Lattice gas on the Cairo pentagonal lattice, with V₁, V₂, V₄, ε_A and ε_B

The infinite Cairo pentagonal lattice has sites (0,0), (4,4) of type A and (1,−3), (−3,−1), (3,1), (−1,3) of type B, repeated with periods (8,0) and (0,8), with metric R² = x² + y². Each site has an occupation n = 0 or 1, and H = Σ V nᵢnⱼ, counting each pair once, with couplings labelled by symmetry class. A particle also costs ε_A on type A and ε_B on type B.

class | R² | example | pairs per site
1 | 8 | (5,−1) to (3,1), B–B | 1/3
2 | 10 | (0,0) to (3,1), A–B | 4/3
4 | 26 | (0,0) to (1,5), A–B | 4/3

Bound the least energy per site E₀ at each density θ from 0 to 1, for (V₁, V₂, V₄, ε_A, ε_B) = (10, 4, 3, 0, 8), (12, 10, 1, 7, 0), (5, −1, 1, 4, 0) and (6, 1, −3, 0, 3).

With spatial averages θ = ⟨n⟩ and P = ⟨nᵢnⱼ⟩, the energy per site is E = (1/3)V₁P₁ + (4/3)V₂P₂ + (4/3)V₄P₄ + (1/3)ε_A θ_A + (2/3)ε_B θ_B. An inequality that holds in every state of a small cluster can be averaged over all the cluster's symmetry images. That makes it a linear constraint on these moments in any configuration, periodic or not. Below, a, b, c, … are the values on a cluster's sites, in order, and brackets give the classes of their pairs. Coexisting domains of two structures attain the chord between their points (θ, E). Kanamori's method proves a chord to be E₀ by writing E minus the chord as a sum of nonnegative terms. Overall θ = (θ_A + 2θ_B)/3.

For (10, 4, 3, 0, 8), E = (16/3)θ_B + (10/3)P₁ + (16/3)P₂ + 4P₄. A search of periodic cells suggests these structures, with moments (θ_A, θ_B, P₁, P₂, P₄):
I: the empty lattice; (0, 0, 0, 0, 0); θ = 0, E = 0
II: particles on type A and vacancies on type B; (1, 0, 0, 0, 0); θ = 1/3, E = 0
III: vacancies only where x ≡ 1 mod 4 (6-site cell); (1, 1/2, 0, 1/2, 1/2); θ = 2/3, E = 22/3
IV: the full lattice; (1, 1, 1, 1, 1); θ = 1, E = 18

Chord I–II is exact, as E = (16/3)θ_B + (10/3)P₁ + (16/3)P₂ + 4P₄ ≥ 0.
On the pair a (0,0), b (1,5) [types AB; in class 4], L₁ = ⟨(1−a)(1−b)⟩ = 1 − θ_A − θ_B + P₄ ≥ 0.
On (0,0), (3,1) [types AB; in class 2], L₂ = ⟨(1−a)(1−b)⟩ = 1 − θ_A − θ_B + P₂ ≥ 0.
On the triangle a (5,−1), b (0,0), c (3,1) [types BAB; ac in class 1; bc in 2; ab in 4], the integer N = a+b+c has ⟨N⟩ = θ_A + 2θ_B and ⟨N²⟩ = θ_A + 2θ_B + 2P₁ + 2P₂ + 2P₄, so (N−1)(N−2) ≥ 0 gives L₃ = 1 − θ_A − 2θ_B + P₁ + P₂ + P₄ ≥ 0.
Chord II–III is exact, as E − (22θ − 22/3) = 2L₁ + (10/3)L₂ + 2L₃ + (4/3)P₁ ≥ 0.
On (5,−1), (3,1) [types BB; in class 1], L₄ = ⟨(1−a)(1−b)⟩ = 1 − 2θ_B + P₁ ≥ 0.
Chord III–IV is exact, as E − (32θ − 14) = 4L₁ + (16/3)L₂ + (10/3)L₄ + (4/3)(1 − θ_A) ≥ 0.

So at chemical potential μ the ground state has θ = 1/3 for 0 < μ < 22 and θ = 2/3 for 22 < μ < 32. A linear program at fixed θ also bounds E₀, starting from the range that the one-site moments leave each term alone (Fréchet's inequalities). At the θ of II and III these already give E₀ ≥ 0 and 22/3, which they attain. The L add nothing there.

For (12, 10, 1, 7, 0), E = (7/3)θ_A + 4P₁ + (40/3)P₂ + (4/3)P₄. The candidates are:
I: θ = 0, E = 0
V: particles only where x ≡ 3 mod 4 (6-site cell); (0, 1/2, 0, 0, 0); θ = 1/3, E = 0
VI: particles only at (5,−1), (0,0), (−5,1), (7,3), (1,5), with periods (8,8), (8,−8) (12-site cell); (1/4, 1/2, 0, 0, 1/4); θ = 5/12, E = 11/12
VII: vacancies on type A and particles on type B; (0, 1, 1, 0, 0); θ = 2/3, E = 4
IV: θ = 1, E = 21

Chord I–V is exact, as E = (7/3)θ_A + 4P₁ + (40/3)P₂ + (4/3)P₄ ≥ 0.
Chord V–VI is exact, as E − (11θ − 11/3) = (4/3)L₃ + (7/3)L₄ + (1/3)P₁ + 12P₂ ≥ 0.
On a (4,4), b (−1,3), c (0,0), d (3,1) [types ABAB; bc, cd, da in 2; ab in 4], one of a = b, b ≠ c, c ≠ d, d ≠ a must fail. Their failure rates obey (θ_A + θ_B − 2P₄) + 3(1 − θ_A − θ_B + 2P₂) ≥ 1, or L₅ = 1 − θ_A − θ_B + 3P₂ − P₄ ≥ 0.
Chord VI–VII is exact, as E − ((37/3)θ − 38/9) = (14/9)L₃ + (22/9)L₄ + (2/9)L₅ + (100/9)P₂ ≥ 0.
Chord VII–IV is exact, as E − (51θ − 30) = (4/3)L₁ + (40/3)L₂ + 4L₄ + (34/3)(1 − θ_B) ≥ 0.
So θ = 1/3 for 0 < μ < 11, θ = 5/12 for 11 < μ < 37/3 and θ = 2/3 for 37/3 < μ < 51.

For (5, −1, 1, 4, 0), E = (4/3)θ_A + (5/3)P₁ − (4/3)P₂ + (4/3)P₄. The candidates are:
I: θ = 0, E = 0
VIII: particles only at (−3,−1), (3,1), (7,3), (4,4), (1,5), with periods (8,8), (8,−8) (12-site cell); (1/4, 1/2, 0, 1/4, 0); θ = 5/12, E = 0
IX: vacancies only at (1,−3), (−3,−1), (0,0), (3,1), (−1,3), with periods (8,8), (8,−8) (12-site cell); (3/4, 1/2, 0, 1/2, 1/4); θ = 7/12, E = 2/3
IV: θ = 1, E = 3

On the sites of L₂, L₆ = ⟨a(1−b)⟩ = θ_A − P₂ ≥ 0.
Chord I–VIII is exact, as E = (4/3)L₆ + (5/3)P₁ + (4/3)P₄ ≥ 0.
On a (4,4), b (3,1), c (0,0), d (−1,3) [types ABAB; ab, bc, cd in 2; da in 4], one of a = b, b = c, c = d, d ≠ a must fail. Their failure rates obey 3(θ_A + θ_B − 2P₂) + (1 − θ_A − θ_B + 2P₄) ≥ 1, or L₇ = θ_A + θ_B − 3P₂ + P₄ ≥ 0.
Chord VIII–IX is exact, as E − (4θ − 5/3) = (2/3)L₃ + L₄ + (2/3)L₇ ≥ 0.
On the sites of L₂, L₈ = ⟨b(1−a)⟩ = θ_B − P₂ ≥ 0.
Chord IX–IV is exact, as E − ((28/5)θ − 13/5) = (14/15)L₁ + (5/3)L₄ + (2/5)L₇ + (2/15)L₈ ≥ 0.
So θ = 5/12 for 0 < μ < 4 and θ = 7/12 for 4 < μ < 28/5.

For (6, 1, −3, 0, 3), E = 2θ_B + 2P₁ + (4/3)P₂ − 4P₄. The candidates are:
I: θ = 0, E = 0
X: particles only where x + y ≡ 0, 6, 10 mod 16 (12-site cell); (1/2, 1/4, 0, 0, 1/4); θ = 1/3, E = −1/2
XI: vacancies only at (1,−3), (5,−1), (−5,1), (−1,3), (4,4), with periods (8,8), (8,−8) (12-site cell); (3/4, 1/2, 0, 1/4, 1/2); θ = 7/12, E = −2/3
III: θ = 2/3, E = −1/3
IV: θ = 1, E = 4/3

On the sites of L₁, L₉ = ⟨b(1−a)⟩ = θ_B − P₄ ≥ 0.
On a (0,0), b (5,−1), c (4,4), d (−1,3) [types ABAB; da in 2; ab, bc, cd in 4], one of a = b, b = c, c = d, d ≠ a must fail. Their failure rates obey 3(θ_A + θ_B − 2P₄) + (1 − θ_A − θ_B + 2P₂) ≥ 1, or L₁₀ = θ_A + θ_B + P₂ − 3P₄ ≥ 0.
Chord I–X is exact, as E + (3/2)θ = (5/2)L₉ + (1/2)L₁₀ + 2P₁ + (5/6)P₂ ≥ 0.
Chord X–XI is exact, as E − (−(2/3)θ − 5/18) = (5/18)L₅ + (20/9)L₉ + (1/2)L₁₀ + 2P₁ ≥ 0.
Chord XI–III is exact, as E − (4θ − 3) = (4/3)L₂ + (5/3)L₄ + 4L₉ + (1/3)P₁ ≥ 0.
Chord III–IV is exact, as E − (5θ − 11/3) = (4/3)L₂ + 2L₄ + 4L₉ + (1/3)(1 − θ_A) ≥ 0.
So θ = 1/3 for −3/2 < μ < −2/3, θ = 7/12 for −2/3 < μ < 4 and θ = 2/3 for 4 < μ < 5.

The searches whose results were kept took 0.4 s.